A lower bound on the ¹P° energy of Tl⁷³⁺, starting from three moments of the distance between electrons

In Tl⁷³⁺, N = 8 electrons move around a fixed nucleus of charge Z = 81. In atomic units their nonrelativistic Hamiltonian is H = Σ h_i + Σ 1/r_ij, with h = −½∇² − Z/r and the second sum over the 28 pairs. We bound E, the lowest energy with total spin S = 0, orbital angular momentum L = 1 and odd parity, in the continuum and not just in a basis set. H conserves those and the z components of S and L, so we fix them all. States and levels of H always mean those of this sector. Working is shown rounded, but the final bounds have been verified in interval arithmetic from the exact integrals. Bounds on E are rounded outwards, and the windows between them come from the printed numbers. Some other working uses unrounded values, so its last digits may not match, and a number printed as zero may only be small.

Shells and pairs
The levels of h are −Z²/2n², which is −3280.5 for the K shell (1s) and −820.125 for the L shell (2s and 2p). Call everything orthogonal to them external, or X. There h ≥ −Z²/18 = −364.5. The lowest occupation of the shells is K²L⁶, with a one-electron energy of −(7/4)Z² = −11481.75. Its only ¹P° term comes from the configuration 1s² 2s 2p⁵.

The mean of any function of r₁₂ in a pair state is a combination of the direct and exchange radial integrals F^k and G^k of its k-th Legendre component. For Z = 1 these are:
integral | r₁₂ | 1/r₁₂ | 1/r₁₂²
F⁰(1s,1s) | 35/16 | 5/8 | 2/3
F⁰(1s,2s) | 1007/162 | 17/81 | 0.09007
G⁰(1s,2s) | −896/19683 | 16/729 | 512/10935
F⁰(1s,2p) | 2549/486 | 59/243 | 0.08833
G¹(1s,2p) | −896/2187 | 112/2187 | 256/3645
F⁰(2s,2s) | 2167/256 | 77/512 | 4/105
F⁰(2s,2p) | 2001/256 | 83/512 | 17/420
G¹(2s,2p) | −837/256 | 45/512 | 3/56
F⁰(2p,2p) | 1815/256 | 93/512 | 11/210
F²(2p,2p) | −165/256 | 45/512 | 2/21

They scale as 1/Z, Z and Z². Here are the pair states at Z = 81, with the mean number of pairs that the ¹P° term has in each.
pair | number | integrals | ⟨r₁₂⟩ | ⟨1/r₁₂⟩ | ⟨1/r₁₂²⟩
1s² ¹S | 1 | F⁰ | 0.02701 | 50.62 | 4374
1s2s ¹S | 1/2 | F⁰ + G⁰ | 0.07618 | 18.78 | 898.1
1s2s ³S | 3/2 | F⁰ − G⁰ | 0.07730 | 15.22 | 283.7
1s2p ¹P° | 5/2 | F⁰ + (1/3)G¹ | 0.06307 | 21.05 | 733.1
1s2p ³P° | 15/2 | F⁰ − (1/3)G¹ | 0.06644 | 18.28 | 425.9
2s² ¹S | 0 | F⁰ | 0.1045 | 12.18 | 249.9
2s2p ¹P° | 2 | F⁰ + (1/3)G¹ | 0.08304 | 15.50 | 382.7
2s2p ³P° | 3 | F⁰ − (1/3)G¹ | 0.1100 | 10.76 | 148.4
2p² ¹S | 2/3 | F⁰ + (2/5)F² | 0.08435 | 17.56 | 593.6
2p² ³P | 6 | F⁰ − (1/5)F² | 0.08912 | 13.29 | 218.7
2p² ¹D | 10/3 | F⁰ + (1/25)F² | 0.08721 | 15.00 | 368.7
The pairs 2s² ¹S and 2p² ¹S have the same symmetry. The element between them, −G¹(2s,2p)/√3, is 0.02330 for r₁₂ and −4.110 for 1/r₁₂.

The upper bound
Summed over the pairs, the repulsion is 50.62 + (1/2)·18.78 + (3/2)·15.22 + (5/2)·21.05 + (15/2)·18.28 + 2·15.50 + 3·10.76 + (2/3)·17.56 + 6·13.29 + (10/3)·15.00 = 477.3, so the hydrogenic state has the energy −11004.4. With Z − q in place of Z in its orbitals, it has −(7/4)(Z² − q²) + 5.893(Z − q). That is least at q = 1.68, and gives E ≤ −11009.3. Hydrogenic orbitals with the separate charges 80.6 for 1s, 78.9 for 2s and 77.7 for 2p, made orthogonal in order of n, give E ≤ −11012.3.

A first lower bound
Bazley's inequality says that 1/r₁₂ ≥ Π(Π r₁₂ Π)⁻¹Π for any projector Π on pair states. For each pair we may choose Π according to where the other electrons are, since that commutes with everything that acts on the pair. Take Π to project on the KK, KL or LL pair states, whichever makes the number of K electrons 2. The resulting Hamiltonian conserves the occupation of the shells. With two K electrons, each pair within the K and L shells keeps a repulsion of 1/⟨r₁₂⟩. The exception is 2s² ¹S with 2p² ¹S, whose 2 × 2 matrix has to be inverted. That gives them 10.20 and 12.63, with −2.817 between them. All other pairs keep nothing.

In K²L⁶ the repulsion kept is 37.03 + (1/2)·13.13 + (3/2)·12.94 + (5/2)·15.86 + (15/2)·15.05 + 2·12.04 + 3·9.095 + (2/3)·12.63 + 6·11.22 + (10/3)·11.47 = 380.9, which gives an energy of −11100.9. In K²L⁵X, the K and L electrons must have spin 1/2. Of such terms, 1s² 2s² 2p³ ²D° keeps the least repulsion, 37.03 + 13.13 + 3·12.94 + (3/2)·15.86 + (9/2)·15.05 + 10.20 + (3/2)·12.04 + (9/2)·9.095 + (3/2)·11.22 + (3/2)·11.47 = 283.7. In the same way, each other occupation that occurs in the sector has a floor under its energy.
occupation | one-electron energy ≥ | lowest term | repulsion kept | floor
K²L⁵X | −11026.1 | 1s² 2s² 2p³ ²D° | 283.7 | −10742.4
K²L⁴X² | −10570.5 | 1s² 2s² 2p² with 1s² 2p⁴ ³P | 210.6 | −10359.9
KL⁷ | −9021.4 | – | 0 | −9021.4
KL⁶X | −8565.8 | – | 0 | −8565.8
KL⁵X² | −8110.1 | – | 0 | −8110.1
L⁷X | −6105.4 | – | 0 | −6105.4
L⁶X² | −5649.8 | – | 0 | −5649.8
Of the remaining occupations that symmetry doesn't rule out, K²L³X³ has the lowest floor, −9965.9.
Every floor is higher, so E ≥ −11100.9.

Spending the spare energy
The other occupations have energy to spare, and we can trade it for more repulsion in the lowest one. Write V = 1/r₁₂, W = Π(Π r₁₂ Π)⁻¹Π and Q = 1 − Π. Bazley's inequality loses Δ = ΠVΠ − W. For any operator Y, expanding (1 − r₁₂Y)†V(1 − r₁₂Y) ≥ 0 gives V ≥ Y + Y† − Y†r₁₂Y. With Y = (1 − τ)W + τVΠ, that is V ≥ ΠVΠ − (1 − τ)²Δ + τ(QVΠ + ΠVQ). The last term takes the pair out of Π, and we remove it by completing a square with any κ > 0:
V ≥ ΠVΠ − (1 − τ)²Δ − τ²σ²/κ − κQ, where σ² = ΠV²Π − (ΠVΠ)².
The best τ is Δκ/(Δκ + σ²), which recovers τΔ. In return, a pair that is outside Π now attracts with strength κ. We use this only where the other electrons' shells are those of K²L⁶ less a pair in Π, with its own κ and τ for KK, KL and LL pairs, and keep Bazley's inequality elsewhere.

For example, 1s2p ³P° has Δ = 18.28 − 1/0.06644 = 3.23 and σ² = 425.9 − 18.28² = 91.6. For small κ a class of pairs recovers about κΔ²/σ². Q can be divided as well. Let a pair with both electrons external pay κ′ in place of κ. If σ′² is the share of σ² that comes from such states, then σ²/κ becomes (σ² − σ′²)/κ + σ′²/κ′. Finding σ′² takes further exact integrals, beyond the three moments. Summed over the pairs:
pairs | Δ | σ² | σ′² | Δ²/σ²
KK | 13.6 | 1811 | 1257 | 0.10
KL | 43.5 | 1763 | 654 | 1.1
LL | 39.4 | 1293 | 766 | 1.2

Each other occupation pays for every pair whose removal leaves the same shells as removing a pair from K²L⁶. Its spare energy, the height of its floor above −11100.9, has to cover both that payment and the gain in the bound.
occupation | spare energy | payment
K²L⁵X | 358.5 | 2κ_KL + 5κ_LL
K²L⁴X² | 740.9 | κ′_LL
KL⁷ | 2080 | 7κ_KK + 21κ_KL
KL⁶X | 2535 | κ_KK + 6κ_KL
KL⁵X² | 2991 | κ′_KL
L⁷X | 4996 | 7κ_KK
L⁶X² | 5451 | κ′_KK

The occupation with the least to spare for each payment is K²L⁵X. A unit of its spare energy buys at first 1.1/2 = 0.54 from KL pairs or 1.2/5 = 0.24 from LL pairs, if κ′ = κ. It pays nothing for KK pairs, so only the other occupations limit κ_KK. We optimize the prices in several forms, to two digits, and note which occupation has the least left over.
form | κ_KK | κ_KL | κ_LL | κ′_KK | κ′_KL | κ′_LL | least left over | gain
all equal | 44 | 44 | 44 | 44 | 44 | 44 | K²L⁵X | 48.5
only KK pairs | 290 | 0 | 0 | 290 | 0 | 0 | KL⁷ | 9.3
only KK and KL pairs | 69 | 74 | 0 | 69 | 74 | 0 | KL⁷ | 32.7
only KK and LL pairs | 290 | 0 | 64 | 290 | 0 | 64 | K²L⁵X | 35.3
κ′ = κ in each class | 120 | 56 | 38 | 120 | 56 | 38 | K²L⁵X | 52.8
all free | 110 | 59 | 34 | 5300 | 2900 | 670 | K²L⁵X | 67.7

The proof
KK pairs: σ²/κ is 554/110 + 1257/5300 = 5.27, so take τ = 0.72 ≈ 13.6/(13.6 + 5.27). The loss is 0.28²·13.6 + 0.72²·5.27 = 3.80.
KL pairs: σ²/κ is 1109/59 + 654/2900 = 19.0, so take τ = 0.70 ≈ 43.5/(43.5 + 19.0). The loss is 0.30²·43.5 + 0.70²·19.0 = 13.2.
LL pairs: σ²/κ is 527/34 + 766/670 = 16.7, so take τ = 0.70 ≈ 39.4/(39.4 + 16.7). The loss is 0.30²·39.4 + 0.70²·16.7 = 11.7.
So K²L⁶ keeps a repulsion of 477.3 − 28.7 = 448.6, for an energy of −11033.2. After paying, the lowest other floors are −10742.4 − 2·59 − 5·34 = −11030.4 for K²L⁵X, −9021.4 − 7·110 − 21·59 = −11030.4 for KL⁷ and −10359.9 − 670 = −11029.9 for K²L⁴X².

Result
−11033.2 ≤ E ≤ −11012.3. The window of 20.9 is 4.4% of the hydrogenic state's repulsion, where Bazley's inequality alone left 88.6.